Contact forces on a line: energy bounds for AAABBB with masses 2 : 1

Particles on a continuous line, at zero total momentum, have H = Σpᵢ²/2mᵢ − Σgᵢⱼ δ(xᵢ − xⱼ), with ħ = 1, masses m_A = 2 and m_B = 1, and couplings g_AA = 2, g_AB = 3 and g_BB = 2. Like particles are bosons. Bound the bottom E of the spectrum of AAABBB, and test its stability.

Bounds given as decimals are rounded outwards (lower ones down, upper ones up), and decimal values of ε down. Percentages come from the printed numbers.

Pairs. If the kinetic energy is shared out as Σaᵢⱼpᵢⱼ², with pᵢⱼ conjugate to xᵢ − xⱼ, each attractive pair contributes at least −g²/4a. With μ the reduced mass, the naive a = 1/(10μ) drops the pairs' overall motion, and Hall and Post's a = (mᵢ + mⱼ)/(2μΣm) does not. Their optimized version also mixes spectators' momenta into each pᵢⱼ (particles are numbered alphabetically). Percentages are gaps to the best upper bound, relative to its size.
The attractive pairs AA, AB and BB get a = (1/10, 3/20, 1/5) and E ≥ 3 × (−10) + 9 × (−15) + 3 × (−5) = −180 (119%), or a = (2/9, 1/4, 2/9) and E ≥ 3 × (−9/2) + 9 × (−9) + 3 × (−9/2) = −108 (32%). With p₁₂ = (p₁ − p₂)/2, p₁₄ = (p₁ − p₄)/2 + (1/9)(p₂ + p₃) + (5/36)(p₅ + p₆) and p₄₅ = (p₄ − p₅)/2, the shares can be a = (0.16378, 0.28027, 0.20905), rounded down, and E ≥ −104.92 (28%).

Orderings. Cut space into the orderings of the particles, and split each contact's g into shares y and y′ for the two orderings that meet there. In one ordering, give the particles numbers u that step up by y from left to right. Completing the squares |∂ᵢΨ + 2mᵢuᵢΨ|², with Σmu shifted to 0, absorbs those shares and leaves the energy ε = −2[Σmu² − (Σmu)²/Σm], so E ≥ min ε. One choice is y = g/2. Another is Barta's, 2mᵢuᵢ = −∂ᵢ ln ψ for ψ = exp(−Σκᵢⱼ|xᵢ − xⱼ|) with κ = μg, and then ε is ψ's local energy. Mirror images are counted together.
Here κ = 2 (AA), 2 (AB) and 1 (BB).
ordering | ε for y = g/2 | 2mu from ψ | its ε
AAABBB | −61 | −10, −6, −2, 4, 6, 8 | −93
AABABB | −829/9 | −10, −6, 0, 2, 6, 8 | −85
AABBAB | −829/9 | −10, −6, 0, 2, 6, 8 | −77
AABBBA | −829/9 | −10, −6, 0, 2, 4, 10 | −69
ABAABB | −733/9 | −10, −4, −2, 2, 6, 8 | −85
ABABAB | −117 | −10, −4, −2, 2, 6, 8 | −77
ABABBA | −117 | −10, −4, −2, 2, 4, 10 | −69
ABBAAB | −85 | −10, −4, −2, 2, 6, 8 | −77
BAAABB | −493/9 | −8, −6, −2, 2, 6, 8 | −93
BAABAB | −85 | −8, −6, −2, 2, 6, 8 | −85
Halving is limited by ABABAB, where u = (0, 3/2, 3, 9/2, 6, 15/2) and E ≥ −2[675/4 − (63/2)²/9] = −117 (42%). Barta's choice is limited by AAABBB, and gives E ≥ −93 (13%).

Best shares. Maximizing min ε, with y + y′ ≥ g at each contact, is a convex problem, whose solution is rounded here. The last column compares its multipliers with the orderings' probabilities in the best one-term trial state shown below, each rounded so that they add up to 1.
ordering | y | ε | probability
AAABBB | 1, 1, 2.192, 1, 1 | −82.30 | 0.095 / 0.082
AABABB | 1, 1.447, 0.808, 2.099, 1 | −82.28 | 0.097 / 0.092
AABBAB | 1, 1.527, 1, 0.901, 2.038 | −82.27 | 0.086 / 0.092
AABBBA | 1, 1.599, 1, 1, 0.962 | −82.28 | 0.057 / 0.073
ABAABB | 0.736, 1.553, 1, 2.168, 1 | −82.32 | 0.109 / 0.105
ABABAB | 0.789, 1.473, 1.406, 0.832, 2.087 | −82.27 | 0.098 / 0.105
ABABBA | 0.845, 1.401, 1.5, 1, 0.913 | −82.30 | 0.066 / 0.084
ABBAAB | 0.859, 1, 1.594, 1, 2.155 | −82.31 | 0.096 / 0.105
BAAABB | 2.264, 1, 1, 2.239, 1 | −82.29 | 0.155 / 0.131
BAABAB | 2.211, 1, 1.5, 0.761, 2.141 | −82.29 | 0.141 / 0.131
So E ≥ −82.32, and with six decimals in y, E ≥ −82.29 (0.22%, 0.1 s).

Upper bounds. The state exp(−Σ c × gap between neighbours) is continuous if each rate c depends only on the two groups that the gap separates, and an ordering then has weight Π1/c, as does its mirror image.
Barta's ψ has c = 10 (A|AABBB), 8 (B|AAABB), 16 (AA|ABBB), 14 (AB|AABB), 14 (BB|AAAB), 18 (AAA|BBB) and 16 (AAB|ABB), and the weighted mean of its ε gives E ≤ −81.76. A sum of six such terms gives −82.11 (6.3 s).

Result. The same method bounds the fragments, whose energies are the break-up thresholds. For the whole cluster, −82.29 ≤ E ≤ −82.11. The thresholds obey E(AAABB) ≥ −49.71, E(AABBB) ≥ −44.50, E(AABB) + E(AB) ≥ −27.61 and E(AAAB) + E(BB) ≥ −26.25, and the rest are no lower than the last, so AAABBB is stable by at least 32.